Ising asymmetric ladder, with J₁, J₂, J₃, J₄, J₅ and h

Each cell of an infinite asymmetric ladder has spins a and b, each ±1. A prime marks a spin of the previous cell. The energy is the sum over cells of w = J₁ab + J₂aa′ + J₃bb′ + J₄ab′ + J₅ba′ − h(a + b). Bound the least energy per cell, E₀, over all sequences, for (J₁, J₂, J₃, J₄, J₅, h) = (3, 1, 8, −8, 4, 2), (2, 2, 2, 1, 1, 3) and (3, 2, 1, −1, 1, 6).

Write a cell (a, b) as U = ++, X = +−, Y = −+ or D = −−. A sequence is a walk v → v′ on 4 states, the last cell, and w(x) is the cost of appending x. For any function u, u(v′) − u(v) telescopes, so E₀ ≥ min [w + u(v′) − u(v)] over all steps. Any cycle's mean cost is an upper bound, and the best u reaches the minimum mean cycle.

For (3, 1, 8, −8, 4, 2), no step is cheaper than appending X to U, so E₀ ≥ −3 + 1 − 8 − 8 − 4 = −22. Let fₖ(v) = min [w + fₖ₋₁(v′)], with f₀ = 0, be the least cost of k steps from v.

v | w(U) | w(X) | w(Y) | w(D) | f₁ | f₂ | f₃ | f₄
U | 4 | −22 | 16 | 2 | −22 | −38 | −54 | −70
X | 4 | 10 | −16 | 2 | −16 | −32 | −48 | −64
Y | −6 | −16 | 10 | 12 | −16 | −32 | −48 | −64
D | −6 | 16 | −22 | 12 | −22 | −38 | −54 | −70

Cutting the walk into free pieces of k steps gives E₀ ≥ min fₖ/k = −22, −19, −18, −35/2. Karp's algorithm finds the cycle (XY), which gives E₀ ≤ −16, leaving gaps of 21%, 11%, 7.1%, 5.4%. Gaps are relative to the full range of the energy per cell, from the minimum to the maximum mean cycle, 28. Take u = min [fₖ + 16k] over k = 0 to 4. Then no excess Δ = w + u(v′) − u(v) + 16 is negative:

v | u | Δ(U) | Δ(X) | Δ(Y) | Δ(D)
U | −6 | 20 | 0 | 38 | 18
X | 0 | 14 | 26 | 0 | 12
Y | 0 | 4 | 0 | 26 | 22
D | −6 | 10 | 38 | 0 | 28

Δ vanishes along Y → X → Y, which repeats (XY), so E₀ = J₄ + J₅ − J₁ − J₂ − J₃ = −16. No other cycle ties. A cheapest fault, …(XY) UXY (XY)…, pays 4 on Y → U. Now vary h ≥ 0 alone. As E₀ is concave, certificates at the crossings and limits (not shown) prove the whole table.

a ground state | E₀ | range
(XY) | −16 | 0 ≤ h ≤ 4
(UXY) | (−40 − 2h)/3 | 4 ≤ h ≤ 16
(U) | 8 − 2h | h ≥ 16

For (2, 2, 2, 1, 1, 3), no step is cheaper than appending U to D, so E₀ ≥ 2 − 2 − 2 − 1 − 1 − 6 = −10.

v | w(U) | w(X) | w(Y) | w(D) | f₁ | f₂ | f₃ | f₄
U | 2 | −2 | −2 | 2 | −2 | −8 | −10 | −16
X | −4 | 0 | −4 | 8 | −4 | −8 | −12 | −16
Y | −4 | −4 | 0 | 8 | −4 | −8 | −12 | −16
D | −10 | −2 | −2 | 14 | −10 | −12 | −18 | −20

So E₀ ≥ min fₖ/k = −10, −6, −6, −5. Karp's algorithm finds the cycle (UD), which gives E₀ ≤ −4, leaving gaps of 33%, 11%, 11%, 5.6%. Gaps are relative to the full range, 18. Take u = min [fₖ + 4k] over k = 0 to 4. Then no excess Δ = w + u(v′) − u(v) + 4 is negative:

v | u | Δ(U) | Δ(X) | Δ(Y) | Δ(D)
U | 0 | 6 | 2 | 2 | 0
X | 0 | 0 | 4 | 0 | 6
Y | 0 | 0 | 0 | 4 | 6
D | −6 | 0 | 8 | 8 | 18

Δ vanishes along D → U → D, which repeats (UD), so E₀ = J₁ − J₂ − J₃ − J₄ − J₅ = −4. The only other such cycle, (XY), shares no state with it, so there is no residual entropy. Now vary h ≥ 0 alone.

a ground state | E₀ | range
(UD) | −4 | 0 ≤ h ≤ 4
(UX) | −h | 4 ≤ h ≤ 8
(U) | 8 − 2h | h ≥ 8

For (3, 2, 1, −1, 1, 6), no step is cheaper than appending U to Y, so E₀ ≥ 3 − 2 + 1 − 1 − 1 − 12 = −12.

v | w(U) | w(X) | w(Y) | w(D) | f₁ | f₂ | f₃ | f₄
U | −6 | −4 | −2 | 12 | −6 | −14 | −22 | −28
X | −6 | 0 | −6 | 12 | −6 | −18 | −24 | −32
Y | −12 | −6 | 0 | 18 | −12 | −18 | −26 | −34
D | −12 | −2 | −4 | 18 | −12 | −18 | −26 | −34

So E₀ ≥ min fₖ/k = −12, −9, −26/3, −17/2. Karp's algorithm finds the cycle (UXY), which gives E₀ ≤ −22/3, leaving gaps of 18%, 6.6%, 5.3%, 4.6%. Gaps are relative to the full range, 76/3. Take u = min [fₖ + (22/3)k] over k = 0 to 4. Then no excess Δ = w + u(v′) − u(v) + 22/3 is negative:

v | u | Δ(U) | Δ(X) | Δ(Y) | Δ(D)
U | 0 | 4/3 | 0 | 2/3 | 44/3
X | −10/3 | 14/3 | 22/3 | 0 | 18
Y | −14/3 | 0 | 8/3 | 22/3 | 76/3
D | −14/3 | 0 | 20/3 | 10/3 | 76/3

Δ vanishes along Y → U → X → Y, which repeats (UXY), so E₀ = (3J₄ − J₁ − J₂ − J₃ − J₅ − 2h)/3 = −22/3. No other cycle ties. A cheapest fault, …(UXY) UY (UXY)…, pays 2/3 on U → Y. Now vary h ≥ 0 alone.

a ground state | E₀ | range
(XY) | −6 | 0 ≤ h ≤ 4
(UXY) | (−10 − 2h)/3 | 4 ≤ h ≤ 7
(U) | 6 − 2h | h ≥ 7